The dipole moment μ_z of phosphine oxide from density matrices under an energy cap

Phosphine oxide, H₃PO, has P–O in that order along the threefold axis z, and one H in the yz plane. It has P–H = 1.43 Å, P–O = 1.49 Å and ∠HPO = 118°. Ĥ is the Coulomb Hamiltonian of 10 electrons (16 more are frozen) in 8 orbitals: 2e⁴ 7a₁² 3e⁴ of Hartree–Fock (RHF) in cc-pVDZ, and the lowest 3 of the 4 virtual combinations closest to the STO-3G space. Its rounded integrals define a finite-basis problem, not the continuum one. Energies are in mEh, with totals counted from E(RHF) = −417.321 Eh. The Fock levels are 2e −600 (44% on P), 7a₁ −554 (74% on O), 3e −434 (76% on O), 8a₁ 381 (48% on H) and 4e 419 (56% on P). Percentages are uncertified weights of orbitals on sets of like atoms and, below, of vectors in excitations i → a of the RHF determinant (only the largest are listed).

ψ is the lowest of 606 ¹A′ states (in Cs), and A is the dipole moment μ_z, Σqz over all charges q, about the centre of nuclear charge (in D). Operators are projected on these states. Enclose ⟨A⟩ in ψ by semidefinite programs over the 583 elements of the one- and two-electron density matrices, given the electron number N, the spin S and an upper bound U on the energy. Bounds are rounded outwards. Widths are taken from the printed bounds; other table entries, intermediate steps and diagnostics use unrounded values.

The one-electron matrix of A has the rounded eigenvalues −5.02 (×2), −4.41, 1.64 (×2), 3.63, 5.12 (×2), and the frozen electrons add 5.64. Filling the unrounded ones from either end with 5 pairs gives A₋ = −16.8 ≤ A ≤ A₊ = 40. Shell by shell, RHF gives 5.639 (frozen electrons) + 4×1.954 (2e) − 2×3.931 (7a₁) − 4×2.415 (3e) ≈ −4.07. Every state has ⟨O†O⟩ ≥ 0 for O ~ aa (D), a†a† (Q) and a†a (G), and ⟨O†O + OO†⟩ ≥ 0 for aaa (T1) and a†aa (T2). For O ~ a†a that keep its spin and spatial symmetry, the eigenstate ψ also obeys 13 Brillouin equations ⟨[Ĥ, O]⟩ = 0 (B) and, being the lowest, stability, ⟨[O†, [Ĥ, O]]⟩ ≥ 0 (St). So ⟨A⟩ lies between the extremes of A over all density matrices that pass these tests and have ⟨Ĥ⟩ ≤ U; no gap is needed. With U = −36.18, from full CI, verified dual solutions give these intervals, whose widths are in units of 0.338, the distance from RHF's −4.068 to the uncertified true −3.730:
conditions | largest block | seconds | energy ≥ | ⟨A⟩ | width
D and occupations ≤ 2 | 21 | 0.58 | −4715 | [−16.8, 22.9] | 120
DQ | 21 | 1.2 | −95 | [−5.9, 1.4] | 22
DQG | 34 | 2.5 | −43.8 | [−4.8, −2.5] | 6.8
DQG + B | 34 | 2.1 | −43.8 | [−3.98, −3.28] | 2.1
DQG + T1 + T2 | 260 | 90 | −36.28 | [−3.85, −3.60] | 0.74
DQG + T1 + T2 + B | 260 | 94 | −36.28 | [−3.768, −3.686] | 0.24

B removes 70% of the DQG width. It cannot raise the energy bound, since the relaxed set is closed under orbital rotations. T1 and T2 take the distance from that bound to U from 7.62 to 0.1, for which a square-root law predicts a width of 2.3×√(0.1/7.62) ≈ 0.26; it is 0.25. Keeping occupations between 0 and 2, DQG + B gives [−4.05, −3.20] without D, [−4.1, −2.7] without Q and [−4.2, 0.2] without G.

On states of this N and S, with the squares O†O sorted by O's spin, the DQG certificates read, with rounded multipliers, A + 4.8 ⪰ 0.0666(U − Ĥ) + squares, whose mean in ψ includes 59% from singlet G, 25% from triplet G and 8.4% from singlet Q; and −2.5 − A ⪰ 0.0718(U − Ĥ) + squares, whose mean in ψ includes 49% from singlet G, 20% from singlet Q and 16% from triplet Q. DQG's extreme one-electron density matrices (uncertified) differ most in:
element | of A | at the minimum | in ψ | at the maximum
3e–4e | 2.3 | −0.054 | 0.022 | 0.102
7a₁–8a₁ | 1.91 | −0.043 | 0.015 | 0.063
2e–4e | 0.53 | −0.034 | −0.012 | −8×10⁻⁵
3e (one orbital) | −2.41 | 1.986 | 1.987 | 1.975
The minimum has |⟨[Ĥ, O]⟩| = 130 for the rotation of 3e into 4e, and a violated doublet T2 condition, led by a†(4e) a(8a₁) a(2e). The maximum has |⟨[Ĥ, O]⟩| = 140 for the rotation of 3e into 4e, and a violated doublet T2 condition, led by a†(4e) a(8a₁) a(2e).

Looser caps give these intervals, beside the extremes over genuine states under the same cap:
cap U | all ¹A′ states (uncertified) | DQG | DQG + B | DQG + B + St
none | – | [−16.8, 40.0] | [−11.6, 40.0] | [−7.2, 17.3]
0 (RHF) | [−5.9, −1.3] | [−6.1, −1.0] | [−4.4, −2.5] | [−4.4, −2.5]
−34.5 (CISD) | [−4.2, −3.2] | [−4.9, −2.4] | [−4.01, −3.23] | [−4.01, −3.23]
−36.18 (full CI) | [−3.768, −3.692] | [−4.8, −2.5] | [−3.98, −3.28] | [−3.98, −3.28]

Under the RHF and CISD caps, DQG + B gives a narrower interval than perfect knowledge of which density matrices belong to states would. With no cap, B and St leave 43% of DQG's interval, and B alone 91%. The RHF value, −4.06799, is first excluded by DQG + B, and DQG + T1 + T2 + B proves that correlation in this space raises ⟨A⟩ by 0.299 to 0.382 D. ⟨A⟩ is negative, as DQG is the first to prove.